Ground state of 5 logarithmic charges on the interval (−1, 2) beside 3 fixed charges

5 classical unit charges move on the interval (−1, 2), with the pair energy −ln|x − x′|. Each also has the energy U(x) = −2 ln|x + 1| − 3 ln|x| − 3 ln|x − 2|, from a charge 2 fixed at −1, a charge 3 fixed at 0 and a charge 3 fixed at 2. Find the lowest energy E₀, and how many charges lie on each side of 0.

Bounds, including the cost of any other n, are rounded outwards (lower ones down, upper ones up). Gaps come from the printed bounds.

With the order fixed, and the number n of charges left of 0, every term is convex, so the energy lies above its tangent plane and a stationary point is that sector's minimum. Following Stieltjes, let y = Π(x − x_i). The force on x_i from the other mobile charges is y″/(2y′), and must equal U′ = −2/(x + 1) − 3/x − 3/(x − 2). So (x³ − x² − 2x)y″ + (16x² − 8x − 12)y′ vanishes at all 5 zeros of y, and is a multiple of y. The leading power fixes the factor as 100x + λ, with λ still free.

Moving 100xy to the left leaves a tridiagonal eigenvalue problem for λ:
1 ↦ −100x
x ↦ −84x² − 8x − 12
x² ↦ −66x³ − 18x² − 28x
x³ ↦ −46x⁴ − 30x³ − 48x²
x⁴ ↦ −24x⁵ − 44x⁴ − 72x³
x⁵ ↦ −60x⁵ − 100x⁴
The leading minors of λ minus this matrix, by the three-term recursion, are
λ
λ² + 8λ − 1200
λ³ + 26λ² − 3408λ − 21600
λ⁴ + 56λ³ − 5796λ² − 149184λ + 3153600
λ⁵ + 100λ⁴ − 6644λ³ − 490320λ² + 7876800λ + 210297600
λ⁶ + 160λ⁵ − 3044λ⁴ − 1023360λ³ − 7632000λ² + 1040947200λ + 5049216000

The last has 6 real roots. Each gives a y with a different n, as isolating its zeros in interval arithmetic shows, so every sector is covered. Σx and E use the unrounded zeros.
λ | Σx | zeros | n | E, at least
−129.64 | −2.902 | −0.894, −0.761, −0.597, −0.416, −0.233 | 5 | 18.6377
−84.346 | −1.014 | −0.874, −0.715, −0.52, −0.305, 1.4 | 4 | 7.8624
−43.057 | 0.706 | −0.846, −0.651, −0.408, 1.082, 1.53 | 3 | 1.1278
−4.789 | 2.3 | −0.805, −0.551, 0.814, 1.24, 1.602 | 2 | −1.935001
32.134 | 3.839 | −0.731, 0.597, 0.982, 1.339, 1.652 | 1 | −1.4693
69.698 | 5.404 | 0.436, 0.766, 1.099, 1.413, 1.69 | 0 | 2.6612
Each sector attains its E, so −1.935001 ≤ E₀ ≤ −1.935000, with n = 2. Any other n costs at least 0.46 more. For n = 2, y ≈ x⁵ − 2.300x⁴ − 0.2129x³ + 2.591x² − 0.2858x − 0.7163.

Cluster bounds, for comparison. Averaging over all subsets of m charges, E is 20/(m(m − 1)) times the mean energy of a subset in the weaker field tU, with t = (m − 1)/4. The same equation gives a subset's minimum. The last column is the gap per pair, relative to the unit coupling.
m | t | best positions | minimum | factor | lower bound | gap
2 | 1/4 | −0.721, 1.387 | −0.92621 | 10 | −9.263 | 73%
3 | 1/2 | −0.728, 0.883, 1.547 | −1.63037 | 10/3 | −5.435 | 35%
4 | 3/4 | −0.73, 0.694, 1.188, 1.614 | −1.84184 | 5/3 | −3.070 | 11%